Casimir inequalities for the spin-½ Heisenberg sawtooth chain

Each cell n ∈ ℤ has spins aₙ and bₙ of length ½ (ħ = 1), and

H = Σₙ [2 (aₙ·bₙ + bₙ·aₙ₊₁) + aₙ·aₙ₊₁].

Bound the ground-state energy per cell, e, in exact rationals by adding angular momenta.

Bounds and percentage ranges are rounded outwards (lower ends down, upper ends up). The gap and percentages come from the printed bounds.

Averaged over n, let x = ⟨aₙ·bₙ + bₙ·aₙ₊₁⟩/2 and y = ⟨aₙ·aₙ₊₁⟩, so that e = 4x + y. A block here is two groups of spins, with one coupling inside each and one between them. The pairs in a group of total length A add up to [A(A + 1) − Σs(s + 1)]/2, and groups of lengths A ≥ B have a scalar product in [−B(A + 1), AB]. A block's lowest level, averaged over its images under the lattice's symmetries, is a linear inequality on the means, and a linear program combines these.

Single bonds give x ≥ −3/4 and y ≥ −3/4, so e ≥ −3 − 3/4 = −15/4 = −3.75.

Blocks of three spins:
- b₁·(a₁ + a₂) ≥ −½×(1 + 1), so x ≥ −1/2 (the last optimum had −3/4).
- (a₁ + b₁ + a₂)² ≥ 3/4 (spin ½ or more) puts its three pairs' sum at or above (3/4 − 3×3/4)/2, so 2x + y ≥ −3/4 (was −9/4).
Then e = 2x + (2x + y) ≥ −1 − 3/4 = −7/4 = −1.75. An optimal point is x = −1/2, y = 1/4. Such blocks of four, five or six gain nothing in x and y alone.

All two-group blocks of up to six among seven consecutive spins (ordered a₁, b₁, a₂, …), with 9 unknowns, stay at −7/4.

From above, take products of blocks in which two groups at full length are coupled to their least total spin. The projection theorem gives the moments, and a bond between blocks has their product. Periods of 1, 2, 3 and 4 cells were searched.
- Single spins, repeated every cell: point a₁ up and b₁ down. Then x = −1/4 and y = 1/4, so e ≤ −3/4 = −0.75.
- Pairs, repeated every cell: couple a₁ with b₁ to a singlet, so that ⟨a₁·b₁⟩ = −3/4. Then x = (−3/4 + 0)/2 = −3/8 and y = 0, so e ≤ −3/2 = −1.5.
- Up to five spins: nothing lower was found.

Numerically, weighted clusters of 13 spins certify e ≥ −1.615 (1 s for the best cluster tried), and a matrix-product state of bond dimension 32 certifies e ≤ −1.602 (1 s). The gap between the rational bounds −7/4 and −3/2 is 0.250, about 16% of |e| ≈ 1.602. By the numerical bounds, the rational lower bound's own error is 54 to 60% of that gap.

The matrix-product state has x = −0.439 and y = 0.155 (uncertified). Its excess over −7/4 is the sum of each inequality's slack times its multiplier:

inequality | slack | multiplier | product
x ≥ −1/2 | 0.061 | 2 | 0.122
2x + y ≥ −3/4 | 0.027 | 1 | 0.027

These products, from the rounded means, add up to 0.149.

With coupling J on the y bonds, e = 4x + Jy. Other blocks then matter too:
- a₂·(a₁ + a₃) ≥ −½×(1 + 1), so y ≥ −1/2.

J | optimal x, y | e ≥
0 to 2 | −1/2, 1/4 | −2 + (1/4)J
2 to 8 | −1/8, −1/2 | −1/2 − (1/2)J